Sharing out the kinetic energy in H₆⁵⁺ as a piece of the triangular lattice

Nuclei 1–6, each of charge 1, are fixed in the xy plane at (0,1), (1,0), (3,0), (4,1), (6,1) and (7,0), with x in units of 0.75 and y in units of 0.75√3. An electron in ℝ³, at distances r₁, …, r₆ from them, has H = −½Δ − 1/r₁ − … − 1/r₆ in atomic units. How well do fragments of fewer than 6 nuclei bound its ground energy E from below?

Bounds are rounded outwards (lower ones down, upper ones up). Gaps, and the percentages of them closed, come from the printed bounds.

The point group C₂h makes the sites within {1,6}, {2,5} and {3,4} equivalent. The distances are
site | to 1 | to 2 | to 3 | to 4 | to 5 | to 6
1 | 0 | 1.5 | 2.60 | 3 | 4.5 | 5.41
2 | 1.5 | 0 | 1.5 | 2.60 | 3.97 | 4.5
3 | 2.60 | 1.5 | 0 | 1.5 | 2.60 | 3

If H is an average of Hamiltonians with charges on fewer sites, E is at least the average of their ground energies, since H's ground state is a trial state for each of these fragments. If each fragment's weight is shared among its images under C₂h, it's enough to match the total charges 2 on {1,6}, 2 on {2,5} and 2 on {3,4}. Single atoms do best with charge 6 each and the weights 1/3, 1/3 and 1/3, which gives E ≥ −18. For more sites, a search with linear programs picks weights, and charges in steps of 0.5. Beyond pairs it skips some sets of sites, favouring the most spread out. Pairs are certified in spheroidal coordinates, larger fragments by Birman–Schwinger.

With nearest-neighbour pairs:
−½Δ − 3/r₁ − 3/r₂ (sites 1.5 apart) ≥ −6.806, weight 2/3
−½Δ − 3/r₃ − 3/r₄ (sites 1.5 apart) ≥ −6.806, weight 1/3
The charges add up: (2/3)(3) = 2 on {1,6}; (2/3)(3) = 2 on {2,5}; (1/3)(6) = 2 on {3,4}. So E ≥ −(2/3)(6.806) − (1/3)(6.806) ≥ −6.806.

With all pairs:
−½Δ − 3/r₁ − 3/r₄ (sites 3 apart) ≥ −5.511, weight 2/3
−½Δ − 3/r₂ − 3/r₅ (sites 3.97 apart) ≥ −5.258, weight 1/3
The charges add up: (2/3)(3) = 2 on {1,6}; (1/3)(6) = 2 on {2,5}; (2/3)(3) = 2 on {3,4}. So E ≥ −(2/3)(5.511) − (1/3)(5.258) ≥ −5.427.

With triples:
−½Δ − 2/r₁ − 2/r₃ − 2/r₅ (sites 2.60, 4.5, 2.60 apart) ≥ −3.583, weight 1
Its images average to H, so E ≥ −3.583.

With quadruples:
−½Δ − 1.5/r₁ − 1.5/r₂ − 1.5/r₄ − 1.5/r₅ (sites 1.5, 3, 4.5, 2.60, 3.97, 1.5 apart) ≥ −3.350, weight 5/9
−½Δ − 1.5/r₁ − 1.5/r₃ − 1/r₄ − 1.5/r₅ (sites 2.60, 3, 4.5, 1.5, 2.60, 1.5 apart) ≥ −3.164, weight 2/9
−½Δ − 1.5/r₁ − 1/r₃ − 1/r₄ − 1.5/r₆ (sites 2.60, 3, 5.41, 1.5, 3, 2.60 apart) ≥ −2.399, weight 1/18
−½Δ − 2/r₁ − 1.5/r₃ − 1.5/r₄ − 2/r₆ ≥ −3.839, weight 1/6
The charges add up: (5/9)(1.5) + (2/9)(1.5) + (1/18)(3) + (1/6)(4) = 2 on {1,6}; (5/9)(3) + (2/9)(1.5) = 2 on {2,5}; (5/9)(1.5) + (2/9)(2.5) + (1/18)(2) + (1/6)(3) = 2 on {3,4}. So E ≥ −(5/9)(3.350) − (2/9)(3.164) − (1/18)(2.399) − (1/6)(3.839) ≥ −3.338.

All 6 nuclei together, with 12 Sturmian shells each, give −3.0704 ≤ E ≤ −3.0632 in 2.3 s. Gaps are measured from −3.0632.
fragments | site sets tried | lower | gap/(−E) | previous gap closed | added time
atoms | 3 | −18 | 488% | – | –
nearest-neighbour pairs | 3 | −6.806 | 122% | 75% | 0.1 s
all pairs | 9 | −5.427 | 77% | 37% | 0.4 s
triples | 8 | −3.583 | 17% | 78% | 12 s
quadruples | 8 | −3.338 | 9.0% | 47% | 30 s

By weight, the chosen pairs are 3.32 apart, against 2.82 over all 15 pairs. Searching again without one pair and its equivalents takes −5.427 to −5.474 for {1,4} and −5.454 for {2,5}. The pair bound lets each fragment choose its own state, with these uncertified moments:
state | ⟨−½Δ⟩ | ⟨1/r⟩ at 1,6 | ⟨1/r⟩ at 2,5 | ⟨1/r⟩ at 3,4
{1,4}, charges 3, 3 | 4.44 | 1.66 | – | 1.66
{2,5}, charges 3, 3 | 4.49 | – | 1.62 | –
all 6 | 0.77 | 0.397 | 0.585 | 0.938
On average they pay 4.46 of kinetic energy for 9.89 of attraction, where the real state pays 0.77 for 3.8.

The nuclei repel by at least 6.420, so the −6.806 from nearest-neighbour pairs, unlike the atoms' bound, puts this geometry above −0.5, the energy of hydrogen and 5 distant bare nuclei.